Quantum free energy of a cubic–quartic well at T = 1/2

With ħ and Boltzmann's constant 1, H = p²/2 + V on the whole line, and V = (1/4)x⁴ + (1/2)x³ + (5/4)x². Bound F = −T ln Z, where Z = tr e^(−H/T).

Bounds are rounded outwards (lower ones down, upper ones up), and the gaps between them come from the printed numbers, unless stated otherwise.

Take a Gaussian state centred at −1/8 with variances 5/16 in x and 8/9 in p. By Wick, ⟨x⁴⟩ ≈ 0.3225, ⟨x³⟩ ≈ −0.11914 and ⟨x²⟩ ≈ 0.32813, so ⟨H⟩ ≈ 0.44444 + 0.08063 − 0.05957 + 0.41016 ≈ 0.8757. The variances' product is (n + ½)² = 5/18, and that Bose occupation n gives the entropy S = (n + 1)ln(n + 1) − n ln n ≈ 0.1251. Any state has ⟨H⟩ − TS ≥ F (Gibbs–Bogoliubov), so F ≤ 0.8132.

Oscillator states |n⟩ of frequency 5/3 about −1/6 have ⟨H⟩ ≈ 0.135000n² + 1.59333n + 0.829267, whose lowest values are 0.829, 2.558, 4.556, 6.824, 9.363. By Peierls's inequality their Boltzmann factors sum to at most Z, so all those with n ≤ 39 together give F ≤ 0.8135.

From below, V = (7/6)x² + (1/6)x − 1/36 + P with P = (1/4)(x² + x − 1/3)² ≥ 0. Dropping P lowers every level, and leaves a harmonic well with floor −17/504 at −1/14 and ω² = 7/3. The floor plus T ln(2 sinh(ω/2T)), about −0.033730 + 0.739629, gives F ≥ 0.7058.

Golden–Thompson, tr e^(A+B) ≤ tr e^A e^B, puts F above its classical value: Z ≤ √(T/2π) ∫e^(−V/T). The first factor is 0.2821, and interval arithmetic puts the integral at most 1.1038, so F ≥ 0.5833. Keeping ω²(x + 1/6)²/2 with the kinetic energy, for ω = 5/3, Mehler's kernel gives Z ≤ √(ω/(2π sinh(ω/T))) ∫exp((κ(x + 1/6)² − V)/T) with κ = ω²/2 − Tω tanh(ω/2T) ≈ 0.6130. The first factor is 0.13766, and with κ unrounded the integral is at most 1.4946, so F ≥ 0.7905.

Jensen's inequality for paths about their centroid (Feynman–Hibbs) smears V with variance 1/(12T) = 1/6 into (1/4)x⁴ + (1/2)x³ + (3/2)x² + (1/4)x + 11/48. The same formula then bounds Z from below, with an integral of at least 0.6731, so F ≤ 0.8307. Binding paths to their centroid with frequency ω = 5/3 (Feynman–Kleinert) cuts the variance to v = (T/ω²)(u coth u − 1) ≈ 0.1422, where u = ω/2T, and adds T ln(sinh u/u) − ω²v/2 ≈ 0.0157. The potential is then about 0.25x⁴ + 0.5x³ + 1.463x² + 0.2133x + 0.2086. Unrounded, it gives an integral of at least 0.70368, so F ≤ 0.8085.

Another split, picked for its gap in a larger basis, is V = 2x² + x − 1 + P with P = (1/4)(x² + x − 2)². Now keep P, and let Π project on the harmonic well's lowest states. The levels of ΠHΠ bound F from above. Replacing P by the smaller PΠ(ΠPΠ)⁻¹ΠP (Bazley–Fox) bounds it from below, and changes only finitely many harmonic levels, so the rest sum exactly. Gaps are relative to the estimated mean energy above V's minimum, Δ ≈ 0.881.
states | F ≥ | F ≤ | gap/Δ | time
2 | 0.803 | 0.826 | 2.6% | <0.01 s
4 | 0.8062 | 0.8076 | 0.16% | <0.01 s
6 | 0.806366 | 0.806401 | 0.0040% | <0.01 s
8 | 0.8063688 | 0.8063757 | 0.00078% | <0.01 s
12 | 0.8063693 | 0.8063695 | 2.3×10⁻⁵% | <0.01 s
With 8 states the first levels lie in [0.8232, 0.8233], [2.5223, 2.5225], [4.3893, 4.3897], [6.409, 6.413], [8.56, 8.59]. With the first split, 12 states would leave an unrounded gap of 3.0×10⁻⁵% of Δ.

These are the bounds on F over a range of temperatures, with each simple method's parameters chosen anew.
T | harmonic: F ≥ | classical: F ≥ | Mehler: F ≥ | 12 states | Gaussian: F ≤ | Peierls: F ≤ | Hibbs: F ≤ | Kleinert: F ≤
2 | −0.494 | −0.302 | −0.233 | [−0.224, −0.223] | −0.185 | −0.194 | −0.222 | −0.222
1 | 0.485 | 0.497 | 0.614 | [0.628, 0.629] | 0.643 | 0.641 | 0.633 | 0.630
1/2 | 0.705 | 0.583 | 0.790 | [0.806, 0.807] | 0.814 | 0.814 | 0.831 | 0.809
1/4 | 0.729 | 0.462 | 0.800 | [0.822, 0.823] | 0.828 | 0.828 | 0.955 | 0.827
1/8 | 0.730 | 0.317 | 0.787 | [0.823, 0.824] | 0.828 | 0.828 | 1.397 | 0.828